The 5gφ level of NeN¹⁶⁺ at R = 4 bohr

An electron in ℝ³ has H = −½Δ − 10/r_A − 7/r_B in atomic units, with A and B fixed 4 apart. In ξ = (r_A+r_B)/4 and η = (r_B−r_A)/4, 5gφ has axial angular momentum m = 3, no node in ξ and one node in η. We enclose the 5gφ eigenvalue E.

Bounds are rounded outwards (lower ones down, upper ones up). Gaps and percentages come from the printed numbers, unless stated otherwise.

At R = 0 the level is the 5g state of charge 17, at −289/50. 4fφ and 5gφ never cross, so at large R they end at −25/8 (n = 4 on A) and −2 (n = 5 on A), 5gφ with parabolic numbers n₁ = 0, n₂ = 1.

With E = −(1/8)p², 2r_Ar_B(H−E) splits into
X = −∂(ξ²−1)∂ + 9/(ξ²−1) + p²(ξ²−1) − 68ξ on ξ > 1 and Y = −∂(1−η²)∂ + 9/(1−η²) + p²(1−η²) − 12η on |η| < 1.
Let α be X's lowest eigenvalue, and β Y's second. Both grow with p, and they cancel at the p of 5gφ. So any p and λ with α ≥ λ ≥ −β prove E ≥ −(1/8)p², and the reverse inequalities prove the reverse.

For a lower bound take p = 5.7 and λ = −44.3, and put ν = 68/2p = 340/57 and x = 11.4(ξ−1). Expand in Laguerre functions, f = x^(3/2) e^(−x/2) Σ cₖLₖ⁽³⁾(x), whose squared norms go as the binomials C(k+3,3). X is the diagonal 22.8(k+2) − ν(ν−1) − 68, plus D†D with D = x d/dx + x/2 − 283/57, minus 51.3/(x+22.8). D†D is a sum of squares that link neighbouring k. The last term is −9/4 plus more squares, since f²x/(x+22.8) is the minimum of (f−d)² + xd²/22.8 over a second series d with coefficients dₖ. Dropping the squares that reach k ≥ 3 can only lower X + 44.3. It leaves a diagonal tail ≥ 58.4 and this form, exact in the proof and rounded here:
−9.965c₀² + 51.34c₁² + 356.3c₂² + (3.465c₀ + 4c₁)² + 4(2.465c₁ + 5c₂)² + 2.25(c₀ − d₀)² + 9(c₁ − d₁)² + 22.5(c₂ − d₂)² + 0.3947(d₀ − d₁)² + 1.974(d₁ − d₂)².
Gaussian elimination, here and below on the exact form, gives the pivots 2.64 (d₀), 2.38 (c₀), 11.3 (d₁), 15.4 (c₁), 24.0 (d₂), 307 (c₂). Each negative one counts an eigenvalue under λ, and with no negative pivot, α ≥ −44.3.

On series Σ (2l+1)uₗPₗ⁽³⁾(η) of associated Legendre functions, Y − 44.3 has the form Σ C(l+3,6)[(2l+1)(l²+l−56.3)uₗ² + 12(l+4)(uₗ−uₗ₊₁)² + 32.49(l+4)(l+5)(uₗ−uₗ₊₂)²/(2l+3)]. Dropping the squares that reach l ≥ 10 leaves a tail ≥ 53.7 and this symmetric 7×7 band matrix:
l | diagonal | to l+1 | to l+2 | pivot
3 | −23.94 | −84 | −202.2 | −23.9
4 | −42.27 | −672 | −1489 | 252
5 | 2096 | −3024 | −6298 | 3797
6 | 18991 | −10080 | −20014 | 8143
7 | 96131 | −27720 | −52978 | 59040
8 | 237570 | −66528 | – | 119171
9 | 711143 | – | – | 534814
With one negative pivot, β ≥ 44.3 and E ≥ −(1/8)(5.7)² ≥ −4.062.

For an upper bound keep every square, but set the coefficients with k ≥ 3 or l ≥ 10 to zero, which can only raise α and β. At p = 5.65, λ = −44.5 and ν = 680/113, X + 44.5 gives
−10.75c₀² + 47.42c₁² + 344.5c₂² + (3.518c₀ + 4c₁)² + 4(2.518c₁ + 5c₂)² + 10(1.518c₂)² + 2.25(c₀ − d₀)² + 9(c₁ − d₁)² + 22.5(c₂ − d₂)² + 0.3982(d₀ − d₁)² + 1.991(d₁ − d₂)² + 5.973d₂²,
which is about −3.0 at (d₀, c₀, d₁, c₁, d₂, c₂) = (5, 6, −1, −1, 0, 0), so α < −44.5. Y − 44.5 gives Σ C(l+3,6)[(2l+1)(l²+l−56.5)uₗ² + 12(l+4)(uₗ−uₗ₊₁)² + 31.9225(l+4)(l+5)(uₗ−uₗ₊₂)²/(2l+3)]:
l | diagonal | to l+1 | to l+2 | pivot
3 | −28.87 | −84 | −198.6 | −28.9
4 | −80.87 | −672 | −1463 | 164
5 | 1921 | −3024 | −6188 | 3233
6 | 18397 | −10080 | −19664 | 693
7 | 94466 | −27720 | −52052 | −358278
8 | 356740 | −66528 | – | 564333
9 | 1.106×10⁶ | – | – | 1.11×10⁶
With 2 negative pivots, β < 44.5 and E < −3.990.

Keeping N Laguerre and L Legendre terms, and tuning p, gives these bounds on E. The spreads are the distances between the two bounds on α, and on β, at the true p.
N | L | α spread | β spread | lower | upper | gap/(−E) | time
0 | 0 | – | – | −10.3 | none | – | 6 ms
2 | 3 | 0.7 | 21 | −6.55 | −3.91 | 66% | 7 ms
2 | 5 | 0.7 | 4 | −4.33 | −4.00 | 8.2% | 7 ms
3 | 7 | 0.006 | 0.1 | −4.0319 | −4.0252 | 0.17% | 6 ms
3 | 9 | 0.006 | 0.0008 | −4.02585 | −4.02543 | 0.010% | 7 ms
4 | 11 | 4×10⁻⁶ | 3×10⁻⁶ | −4.02551307 | −4.02551260 | 1.2×10⁻⁵% | 9 ms
5 | 13 | 2×10⁻⁹ | 7×10⁻⁹ | −4.02551266712 | −4.02551266650 | 1.5×10⁻⁸% | 8 ms
The first row, with no squares, solves 8p + 34/p − 1156/p² = 62.25. With long cuts but one whole group of squares omitted, the bound is −7.54 without p²(1−η²) (87% too low), −5.12 without 12(1−η) (27% too low), −4.56 without D†D (13% too low) and −4.052 without the differences of the dₖ (0.66% too low).

Uncertified, the eigenfunctions of X and Y for 5gφ have ⟨ξ⟩ = 1.478, ⟨ξ²⟩ = 2.238, ⟨η⟩ = −0.094 and ⟨η²⟩ = 0.218. So ⟨1/r_A⟩ = (1/2)(1.478 − 0.094)/(2.238 − 0.218) = 0.343, ⟨1/r_B⟩ = (1/2)(1.478 + 0.094)/(2.238 − 0.218) = 0.389. Their unrounded values give ⟨−½Δ⟩ = 2.12 and, by the virial theorem, dE/dR = 0.48.

Changing B's charge at R = 4, cuts that reach a gap of 0.01% before rounding give:
Z_B | p | N | L | E
0 | 4.0 | 3 | 10 | [−2.0001, −1.9999]
1.75 | 4.4 | 3 | 10 | [−2.4395, −2.4393]
3.5 | 4.8 | 4 | 9 | [−2.9087, −2.9085]
5.25 | 5.2 | 4 | 9 | [−3.4220, −3.4218]
7 | 5.7 | 4 | 9 | [−4.0256, −4.0255]
8.75 | 6.2 | 3 | 8 | [−4.8215, −4.8210]